Shooting with a truncated series for a Coulomb-plus-linear potential in three dimensions

(a) A particle in three dimensions has H = −∇² + V with V = 2r − 1/r (ħ²/2m = 1). E₀ is its lowest energy. Enclose E₀ with a few terms of a Taylor series.
(b) As in (a), with V = 2r − 4/r.
(c) As in (a), with V = 2r − 6/r.

(a) The ground state has no node, so work among radial states. Here ∇²ψ = ψ″ + 2ψ′/r, with weight r².

Solve (H − E)Pφ = 0 by a series P = Σcₙrⁿ with c₀ = 1, and cut it off, leaving (H − E)Pφ = Rφ. If P > 0 and R ≥ 0, Barta's inequality gives E₀ ≥ E. If R ≤ 0 up to a first zero of P, then Pφ cut off there is a trial state, and E₀ ≤ E.

With E = 9/4 and φ = e^(−r), n(n + 1)cₙ = (2n − 1)cₙ₋₁ − (13/4)cₙ₋₂ + 2cₙ₋₃. So c₁ = 1/2, c₂ = (3/2 − 13/4)/6 = −7/24, c₃ = (−35/24 − 13/8 + 2)/12 = −13/144 and c₄ = (−91/144 + 91/96 + 1)/20 = 379/5760. Stopping there,
  P = 379r⁴/5760 − 13r³/144 − 7r²/24 + r/2 + 1 = (r − 8/3)²(379r²/5760 + 45r/256 + 9/64) + 2933r³/34560 + 967r²/25920 > 0
  R = 379r⁵/2880 − 3029r⁴/7680 + 1741r³/5760 = (379/2880)r³(r − 3/2)² + r⁴/2560 + 71r³/11520 ≥ 0
so E₀ ≥ 9/4 = 2.25.

With E = 14/5 and φ = e^(−3r/2), n(n + 1)cₙ = (3n − 1)cₙ₋₁ − (101/20)cₙ₋₂ + 2cₙ₋₃. So c₁ = 2/2 = 1, c₂ = (5 − 101/20)/6 = −1/120 and c₃ = (−1/15 − 101/20 + 2)/12 = −187/720. Stopping there,
  P(3) = 1 + 3 − 3/40 − 561/80 < 0
  −R = 187r⁴/360 − 18647r³/14400 + 5867r²/7200 = (187/360)r²(r − 5/4)² + 53r³/14400 + 31r²/9600 ≥ 0 up to r = 3
so E₀ ≤ 14/5 = 2.8.

So 2.25 ≤ E₀ ≤ 2.80, a gap of 32% of the kinetic energy (1.70). Numerically (uncertified) E₀ ≈ 2.557. On the same scale the lower bound misses it by 18%, and the upper by 14%.

(b) With E = −3 and φ = e^(−r), n(n + 1)cₙ = (2n − 4)cₙ₋₁ + 2cₙ₋₂ + 2cₙ₋₃. So c₁ = (−2)/2 = −1 and c₂ = 2/6 = 1/3. Stopping there,
  P = r²/3 − r + 1 = (1/3)(r − 3/2)² + 1/4 > 0
  R = 2r³/3 − 4r²/3 + 2r/3 = (2/3)r(r − 1)² ≥ 0
so E₀ ≥ −3.

With E = −11/4 and φ = e^(−2r), n(n + 1)cₙ = (4n − 4)cₙ₋₁ − (5/4)cₙ₋₂ + 2cₙ₋₃. So c₁ = 0/2 = 0, c₂ = (−5/4)/6 = −5/24, c₃ = (−5/3 + 2)/12 = 1/36 and c₄ = (1/3 + 25/96)/20 = 19/640. Stopping there,
  P = 19r⁴/640 + r³/36 − 5r²/24 + 1 = (r − 2)²(19r²/640 + 211r/1440 + 1/4) + 13r²/1440 + 149r/360 > 0
  R = 19r⁵/320 + 85r⁴/4608 + 17r³/720 ≥ 0
so E₀ ≥ −11/4 = −2.75.

With E = −5/2 and φ = e^(−5r/2), n(n + 1)cₙ = (5n − 4)cₙ₋₁ − (15/4)cₙ₋₂ + 2cₙ₋₃. So c₁ = 1/2, c₂ = (3 − 15/4)/6 = −1/8 and c₃ = (−11/8 − 15/8 + 2)/12 = −5/48. Stopping there,
  P(3) = 1 + 3/2 − 9/8 − 45/16 < 0
  −R = 5r⁴/24 − 9r³/64 + 19r²/96 = (5/24)r²(r − 27/80)² + 5351r²/30720 ≥ 0 up to r = 3
so E₀ ≤ −5/2 = −2.5.

So −2.750 ≤ E₀ ≤ −2.500, a gap of 4.8% of the kinetic energy (5.18). Numerically (uncertified) E₀ ≈ −2.6287. On the same scale the lower bounds −3.000 and −2.750 miss it by 7.2% and 2.3%, and the upper by 2.5%.

(c) With E = −81/10 and φ = e^(−4r), n(n + 1)cₙ = (8n − 6)cₙ₋₁ − (79/10)cₙ₋₂ + 2cₙ₋₃. So c₁ = 2/2 = 1 and c₂ = (10 − 79/10)/6 = 7/20. Stopping there,
  P = 7r²/20 + r + 1 > 0
  R = 7r³/10 − 153r²/200 + 2r/5 = (7/10)r(r − 2/3)² + 101r²/600 + 4r/45 ≥ 0
so E₀ ≥ −81/10 = −8.1.

With E = −79/10 and φ = e^(−3r), n(n + 1)cₙ = (6n − 6)cₙ₋₁ − (11/10)cₙ₋₂ + 2cₙ₋₃. So c₁ = 0/2 = 0 and c₂ = (−11/10)/6 = −11/60. Stopping there,
  P(3) = 1 − 33/20 < 0
  −R = 11r³/30 − 121r²/600 + r/5 = (11/30)r(r − 11/40)² + 8269r/48000 ≥ 0 up to r = 3
so E₀ ≤ −79/10 = −7.9.

With E = −8 and φ = e^(−4r), n(n + 1)cₙ = (8n − 6)cₙ₋₁ − 8cₙ₋₂ + 2cₙ₋₃. So c₁ = 2/2 = 1, c₂ = (10 − 8)/6 = 1/3, c₃ = (6 − 8 + 2)/12 = 0 and c₄ = (−8/3 + 2)/20 = −1/30. Stopping there,
  P(6) = 1 + 6 + 12 − 216/5 < 0
  −R = r⁵/15 − 4r⁴/15 + 7r³/15 = (1/15)r³(r − 2)² + r³/5 ≥ 0 up to r = 6
so E₀ ≤ −8.

So −8.100 ≤ E₀ ≤ −8.000, a gap of 1.0% of the kinetic energy (9.91). Numerically (uncertified) E₀ ≈ −8.0321. On the same scale the lower bound misses it by 0.69%, and the upper bounds −7.900 and −8.000 by 1.3% and 0.32%.